Is IBr₂⁻ linear or bent?

Let ρ be the departure of the Br–I–Br angle of IBr₂⁻ from 180°, in radians, and model the bend as motion in a whole plane with radius ρ. In cm⁻¹,

H = −0.124∇² + V, V = 11481ρ² − 1731ρ⁴ + 453ρ⁶.

V was fitted to MP2/def2-TZVPPD energies along a relaxed scan, cut at ρ = 0.6 to suit the fit (rms error under 0.5 cm⁻¹), and K = 0.124 comes from the mass-weighted length of that path's inner part; the rounded numbers define H. Its levels E(n, ℓ) have n radial nodes and angular momentum ℓ. Bound γ = 1 − 4[E(0,1) − E(0,0)]/[E(1,0) − E(0,0)], which is −1 for a harmonic linear molecule and +1 for a rigidly bent one. All claims are about this model, not about experiment.

Bounds, including derived ones, are rounded outwards (lower ones down, upper ones up). Slacks come from the printed numbers.

V is lowest at 180°, with harmonic quantum 2√(0.124·11481) = 75.46. Put t = ρ². The uncertainty relation in sector ℓ is ⟨−∇²⟩⟨t⟩ ≥ (ℓ + 1)², so a line under V(t) gives a bound. V exceeds its tangent at t = b by (−1731 + 906b + 453t)(t − b)², which is nonnegative only for b ≥ 1.91. For ℓ = 0, b = 1.9106 gives −0.01 + 2√(0.124·9827.386), so E(0,0) ≥ 69.8. For ℓ = 1, b = 1.9106 gives −0.01 + 4√(0.124·9827.386), so E(0,1) ≥ 139. For ℓ = 2, b = 1.9106 gives −0.01 + 6√(0.124·9827.386), so E(0,2) ≥ 209.

From above, the radial function ρ^p exp(−kt) has ⟨tʲ⟩ = (p + 1)…(p + j)/(2k)ʲ and kinetic energy 2Kk(1 + ℓ²/p), or 2Kk at ℓ = 0. For ℓ = 0, p = 0 and k = 152 give kinetic energy 37.69600 and ⟨V⟩ = 37.76645 − 0.03746 + 0.00010, so E(0,0) ≤ 75.4251. For ℓ = 1, p = 1 and k = 152 give kinetic energy 75.39200 and ⟨V⟩ = 75.53289 − 0.11238 + 0.00039, so E(0,1) ≤ 150.8129. For ℓ = 2, p = 2 and k = 152 give kinetic energy 113.08800 and ⟨V⟩ = 113.29934 − 0.22477 + 0.00097, so E(0,2) ≤ 226.1636.

Barta's bound, the least local energy Hψ/ψ of a nodeless radial function, can follow the shape of V. The function exp(−127.45t)(1 + 0.547t)^(−45) has local energy

(75.4242 + 80.7704t + 331.704t² − 416.156t³ − 22.3488t⁴ + 135.542t⁵)/(1 + 0.547t)²,

which dips to 75.42178 at t = 0.0028 and 76.63319 at t = 1.1. The table gives its minimum, checked by Sturm's theorem, and each bound's slack, which is its distance to the opposite bound in the last row of the final table, relative to the zero-point energy 75.43.

ℓ | Barta's function | bound | slack | slack of the tangent | slack from above
0 | exp(−127.45t)(1 + 0.547t)^(−45) | 75.4217 | 0.0045% | 7.5% | 2.9×10⁻⁵%
1 | ρ exp(−124.48t)(1 + 0.467t)^(−59) | 150.8083 | 0.0061% | 16% | 5.3×10⁻⁵%
2 | ρ² exp(−129.5t)(1 + 0.835t)^(−27) | 226.128 | 0.047% | 23% | 0.00028%

E(1,0) has a node, so Barta's bound does not reach it. Write V = −324 + 9993ρ² + (81 + 453ρ²)(ρ² − 2)², and replace the square of R = ρ² − 2 by RPR ≤ R², where P projects on N states of the oscillator in front (and likewise for ρR, with ρ times those states), as Bazley and Fox do. That lowers every level and leaves a finite matrix. With Ritz values from above, in N + 2 states:

N | E(0,0) | E(0,1) | E(0,2) | E(1,0) | γ | time
1 | [−107, 76] | [−37, 151] | [33, 227] | [28, 227] | no bound | 10 ms
2 | [39, 76] | [109, 151] | [179, 227] | [75, 227] | no bound | 10 ms
3 | [75.425073, 75.425079] | [150.81284, 150.81287] | [226.16334, 226.16340] | [185, 227] | [−1.76, −0.98] | 10 ms
4 | [75.425078, 75.425079] | [150.81286, 150.81287] | [226.16339, 226.16340] | [226.12609, 226.12617] | [−1.00099, −1.00098] | 10 ms

So in this model IBr₂⁻ is close to the linear limit. E(1,0) − E(0,2), which is zero for an oscillator, lies in [−0.037310, −0.037220].

Gaps and ratios use the printed bounds unless stated. Intermediate decimals and uncertified values are each rounded from full precision. The verdict uses the row N = 4.